Three lower bounds compared for a quartic potential on the line

(a) A particle on the line has H = −d²/dx² + V with V = x⁴/4 + |x|³ + |x|/2 (ħ²/2m = 1). E₀ is its lowest energy among odd states. Bound E₀ by a solvable potential, by a factorization and by Temple's inequality.
(b) As in (a), with V = x⁴/4 + |x|³ + 9|x|.

Bounds are rounded outwards (lower ones down, upper ones up), and energy variances are rounded up. Gaps, percentages and ratios of misses come from the rounded numbers as printed.

(a) Writing ψ = xf(|x|) makes f a radial function in 3 dimensions, with ∇²f = f″ + 2f′/x and weight x². Below, x stands for |x|.

The harmonic potential V₀ = 9x²/4 has levels eₙ = (3/2)(4n + 3). Since
  V − V₀ + 1/2 = x⁴/4 + x³ − 9x²/4 + x/2 + 1/2 = (x − 1)²(x²/4 + 3x/2 + 1/2) ≥ 0
min–max gives E₀ ≥ 9/2 − 1/2 = 4.

For real W(x), integrating ‖f′ + Wf‖² by parts gives H = A†A + U, with A = d/dx + W and U = V + div W − W², where div W = W′ + 2W/x (it is enough to treat f that vanish near x = 0). As A†A ≥ 0, E₀ ≥ inf U, and a number lies under U if the difference can be written with no negative term. With W = bx² + ax, U = (1/4 − b²)x⁴ + (1 − 2ab)x³ − a²x² + (4b + 1/2)x + 3a, and inf U is largest near a = 1.39 and b = 0.183. For W = 3x²/20 + 7x/5,
  div W = 3x/5 + 21/5 and W² = 9x⁴/400 + 21x³/50 + 49x²/25
  U = 91x⁴/400 + 29x³/50 − 49x²/25 + 11x/10 + 21/5
  U − 33/8 = x(x − 13/12)²(91x/400 + 103/96) + (25/256)(x − 5/6)² + 247x/69120 + 331/46080 ≥ 0
so E₀ ≥ 33/8 > 4.12.

Let E₁ be the next level in this sector. The harmonic potential V₀ = 4x² has levels eₙ = 2(4n + 3). Since
  V − V₀ + 23/6 = x⁴/4 + x³ − 4x² + x/2 + 23/6 = (x − 5/3)²(x²/4 + 11x/6 + 69/50) + 11x²/300 + x/135 ≥ 0
min–max gives E₁ ≥ 14 − 23/6 = 61/6. If E₁ ≥ ρ, then (H − E₀)(H − ρ) ≥ 0, so a state of mean energy η < ρ and variance σ² gives Temple's bounds η − σ²/(ρ − η) ≤ E₀ ≤ η.

For f = (1 + 4x)φ with φ = e^(−3x), (H − 5)f = (x⁵ + 17x⁴/4 + x³ + 2x² − 111x/2 + 34 − 2/x)φ. Averaging over the normalized φ², ⟨xⁿ⁺¹⟩/⟨xⁿ⟩ = (n + 3)/6, so ⟨1/x²⟩ = 18, ⟨1/x⟩ = 3, ⟨x⟩ = 1/2, ⟨x²⟩ = 1/3, ⟨x³⟩ = 5/18, ⟨x⁴⟩ = 5/18, ⟨x⁵⟩ = 35/108, ⟨x⁶⟩ = 35/81, ⟨x⁷⟩ = 35/54, ⟨x⁸⟩ = 175/162, ⟨x⁹⟩ = 1925/972 and ⟨x¹⁰⟩ = 1925/486. Then
  ‖f‖² = ⟨16x² + 8x + 1⟩ = 16/3 + 4 + 1 = 31/3
  (f, (H − 5)f) = ⟨4x⁶ + 18x⁵ + 33x⁴/4 + 9x³ − 220x² + 161x/2 + 26 − 2/x⟩ = 140/81 + 35/6 + 55/24 + 5/2 − 220/3 + 161/4 + 26 − 6 = −473/648
  ‖(H − 5)f‖² = ⟨x¹⁰ + 17x⁹/2 + 321x⁸/16 + 25x⁷/2 − 93x⁶ − 1599x⁵/4 + 178x⁴ − 171x³ + 12849x²/4 − 3782x + 1378 − 136/x + 4/x²⟩ = 1925/486 + 32725/1944 + 18725/864 + 875/108 − 1085/27 − 18655/144 + 445/9 − 95/2 + 4283/4 − 1891 + 1378 − 408 + 72 = 270941/2592
so η = 5 + (−473/648)/(31/3) = 33007/6696 and σ² = (270941/2592)/(31/3) − (473/6696)² < 10.2. Thus E₀ ≥ 33007/6696 − 10.2/(61/6 − 33007/6696) > 2.98.

So 4.12 ≤ E₀ ≤ 4.93, a gap of 19% of the height above the bottom of the well. Numerically (uncertified) E₀ ≈ 4.308. On the same scale the lower bounds 4.00, 4.12 and 2.98 miss it by 7.1%, 4.4% and 31%, and the upper by 14%. Here the factorization comes 0.308/0.188 ≈ 1.6 times closer than the solvable potential.

(b) The isotonic potential V₀ = 961x²/144 − 11/(144x²) has levels eₙ = (31/12)(4n + 17/6). Since
  x²(V − V₀ − 47/16) = x⁶/4 + x⁵ − 961x⁴/144 + 9x³ − 47x²/16 + 11/144 = (x − 3/10)²[x(x − 7/4)²(x/4 + 81/40) + (4547/14400)(x − 3/2)² + 617x/16000 + 387/6400] + (1/128)(x − 9/10)² + 27x/100000 + 487/720000 ≥ 0
min–max gives E₀ ≥ 527/72 + 47/16 = 1477/144.

With W = kx² + bx + a, U = (1/4 − k²)x⁴ + (1 − 2bk)x³ − (2ak + b²)x² + (−2ab + 4k + 9)x + 3b − a² + 2a/x, and inf U is largest near a = 0.184, b = 2.69 and k = −0.242. For W = −4x²/15 + 41x/15 + 1/6,
  div W = −16x/15 + 41/5 + 1/(3x) and W² = 16x⁴/225 − 328x³/225 + 1661x²/225 + 41x/45 + 1/36
  U = 161x⁴/900 + 553x³/225 − 1661x²/225 + 316x/45 + 1471/180 + 1/(3x)
  x(U − 97/9) = 161x⁵/900 + 553x⁴/225 − 1661x³/225 + 316x²/45 − 469x/180 + 1/3 = (x − 1)²[(x − 1/3)²(161x/900 + 1981/675) + x/150 + 17/6075] + (4/225)(x − 1/2)² ≥ 0
so E₀ ≥ 97/9 > 10.777.

The isotonic potential V₀ = 25x²/4 − 3/(16x²) has levels eₙ = (5/2)(4n + 5/2). Since
  x²(V − V₀ − 235/64) = x⁶/4 + x⁵ − 25x⁴/4 + 9x³ − 235x²/64 + 3/16 = (x − 1/2)²[(x − 3/2)²(x²/4 + 53x/27 + 19/72) + x³/27] + (5/8)(x − 1/4)² ≥ 0
min–max gives E₁ ≥ 65/4 + 235/64 = 1275/64 > 39/2.

For f = (1 + 3x)φ with φ = e^(−3x), (H − 11)f = (3x⁵/4 + 13x⁴/4 + x³ + 27x² − 51x + 16)φ. Averaging over the normalized φ², ⟨xⁿ⁺¹⟩/⟨xⁿ⟩ = (n + 3)/6, so ⟨x⟩ = 1/2, ⟨x²⟩ = 1/3, ⟨x³⟩ = 5/18, ⟨x⁴⟩ = 5/18, ⟨x⁵⟩ = 35/108, ⟨x⁶⟩ = 35/81, ⟨x⁷⟩ = 35/54, ⟨x⁸⟩ = 175/162, ⟨x⁹⟩ = 1925/972 and ⟨x¹⁰⟩ = 1925/486. Then
  ‖f‖² = ⟨9x² + 6x + 1⟩ = 3 + 3 + 1 = 7
  (f, (H − 11)f) = ⟨9x⁶/4 + 21x⁵/2 + 25x⁴/4 + 82x³ − 126x² − 3x + 16⟩ = 35/36 + 245/72 + 125/72 + 205/9 − 42 − 3/2 + 16 = 25/18
  ‖(H − 11)f‖² = ⟨9x¹⁰/16 + 39x⁹/8 + 193x⁸/16 + 47x⁷ + 100x⁶ − 507x⁵/2 + 731x⁴ − 2722x³ + 3465x² − 1632x + 256⟩ = 1925/864 + 25025/2592 + 33775/2592 + 1645/54 + 3500/81 − 5915/72 + 3655/18 − 6805/9 + 1155 − 816 + 256 = 151315/2592
so η = 11 + (25/18)/7 = 1411/126 and σ² = (151315/2592)/7 − (25/126)² < 8.31. Thus E₀ ≥ 1411/126 − 8.31/(39/2 − 1411/126) > 10.197.

So 10.777 ≤ E₀ ≤ 11.199, a gap of 3.9% of the height above the bottom of the well. Numerically (uncertified) E₀ ≈ 10.8595. On the same scale the lower bounds 10.256, 10.777 and 10.197 miss it by 5.6%, 0.76% and 6.1%, and the upper by 3.1%. Here the factorization comes 0.6035/0.0825 ≈ 7.3 times closer than the solvable potential.